A strict-correlation bound on the ground state of four electrons hopping on 6 sites of a square lattice

A finite lattice model has four spin-½ electrons, at most two per site. The sites are A (0,0), B (1,0), C (1,1), D (2,1), E (1,2), F (2,2):

  A B
    C D
    E F

The screened pair energy 100 exp(−r/5)/r is rounded to w = 82, 53, 34, 29, 20 at squared distances r² = 1, 2, 4, 5, 8. A pair on one site has w = 250. A trap 25r² around C gives the rounded site energies v = A 50, B 25, C 0, D 25, E 25, F 50. With n_i counting the particles on site i, the Hamiltonian is Ĥ = T + Σ v_i n_i + W, where W is the total repulsion and T hops with amplitude −t = −8 along the bonds AB, BC, CD, CE, DF, EF. E₀ is its lowest eigenvalue.

Bounds are rounded outwards (lower ones down, upper ones up). Gaps come from the printed numbers.

The pair energies are
    A   B   C   D   E   F
A 250  82  53  29  29  20
B     250  82  53  34  29
C         250  82  82  53
D             250  53  82
E                 250  82
F                     250

Upper bounds. Without hopping, the best configuration (list of occupied sites) is ABDE, with repulsion 82 + 29 + 29 + 53 + 34 + 53 = 280 and site energy 125, so E₀ ≤ 405. A trial vector from diagonalizing 225 states of least |S_z| gives E₀ ≤ 394.38, with ⟨n⟩ = A 1.00, B 0.91, C 0.13, D 0.86, E 0.94, F 0.16. Gaps are relative to the 10.62 that hopping gains.

Lower bounds. For any potential u, Ĥ = (T + Σ (v_i + u_i) n_i) + (W − Σ u_i n_i). The first part describes free fermions, and is at least the sum of its lowest filled levels, which are rounded down here. The second is classical, and is at least its minimum over the 90 configurations.
1. Take u = 0. The filled levels sum to −2·6.49 + 2·21.83 = 30.68. The classical minimum is 276, at ABEF. So E₀ ≥ 306.68 (gap 826%).
2. Take u = −v, which leaves bare hopping. The filled levels sum to −2·17.41 − 2·9.01 = −52.84. The classical minimum is 280 + 125 = 405, at ABDE. So E₀ ≥ 352.16 (gap 398%).
3. Take the mean field of the trial occupations, Σ_{j≠i} w_ij ⟨n_j⟩ + 125⟨n_i⟩, rounded and shifted: u = (41, 68, 79, 37, 26, 0). The filled levels sum to 2·39.36 + 2·55.05 = 188.82. The classical minimum is 280 − 172 = 108, at ABDE. So E₀ ≥ 296.82 (gap 919%).
4. Maximize over u, which is Kohn–Sham theory with the strictly correlated functional, and round: u = (0, 26, 72, 26, 26, 19). The filled levels sum to 2·39.85 + 2·43.57 = 166.84. The classical minimum is 319 − 117 = 202, at ABCF (tied with ABDE, ACDF and ACEF). So E₀ ≥ 368.84 (gap 240%).

Before u is rounded, mixtures of the free ground states and of the classical minima share one density, A 1.00, B 0.98, C 0.27, D 0.75, E 0.75, F 0.27 (uncertified; rounding makes them total 4.02). The determinant of the filled levels is itself a trial state, with energy at most 524.7, which is worse than not hopping at all. The gap of 25.54 has two sources: the trial vector lies 21.41 above step 4's sum of levels and 4.13 above its classical minimum. Eight of the vector's likeliest configurations are
configuration | repulsion W | Σu | W − Σu above its minimum | probability
ABDE | 82 + 29 + 29 + 53 + 34 + 53 = 280 | 78 | 0 | 0.733
ABEF | 82 + 29 + 20 + 34 + 29 + 82 = 276 | 71 | 3 | 0.094
ACDE | 53 + 29 + 29 + 82 + 82 + 53 = 328 | 124 | 2 | 0.070
ABDF | 82 + 29 + 20 + 53 + 29 + 82 = 295 | 71 | 22 | 0.033
ABCE | 82 + 53 + 29 + 82 + 34 + 82 = 362 | 124 | 36 | 0.016
ABCF | 82 + 53 + 20 + 82 + 29 + 53 = 319 | 117 | 0 | 0.014
ACEF | 53 + 29 + 20 + 82 + 53 + 82 = 319 | 117 | 0 | 0.011
ABCD | 82 + 53 + 29 + 82 + 53 + 82 = 381 | 124 | 55 | 0.0091

Changing the hopping, with u optimized anew and each gap relative to that hopping's gain:
t | E₀ ≥, with u = 0 | E₀ ≥, best u | E₀ ≤ | gap
2 | 324.6 | 399.22 | 404.32 | 750%
5 | 317.7 | 385.52 | 400.77 | 361%
8 | 306.6 | 368.84 | 394.38 | 240%
15 | 271.8 | 326.22 | 371.26 | 133%
50 | 54.7 | 101.19 | 190.30 | 42%
200 | −930.0 | −883.41 | −765.10 | 10%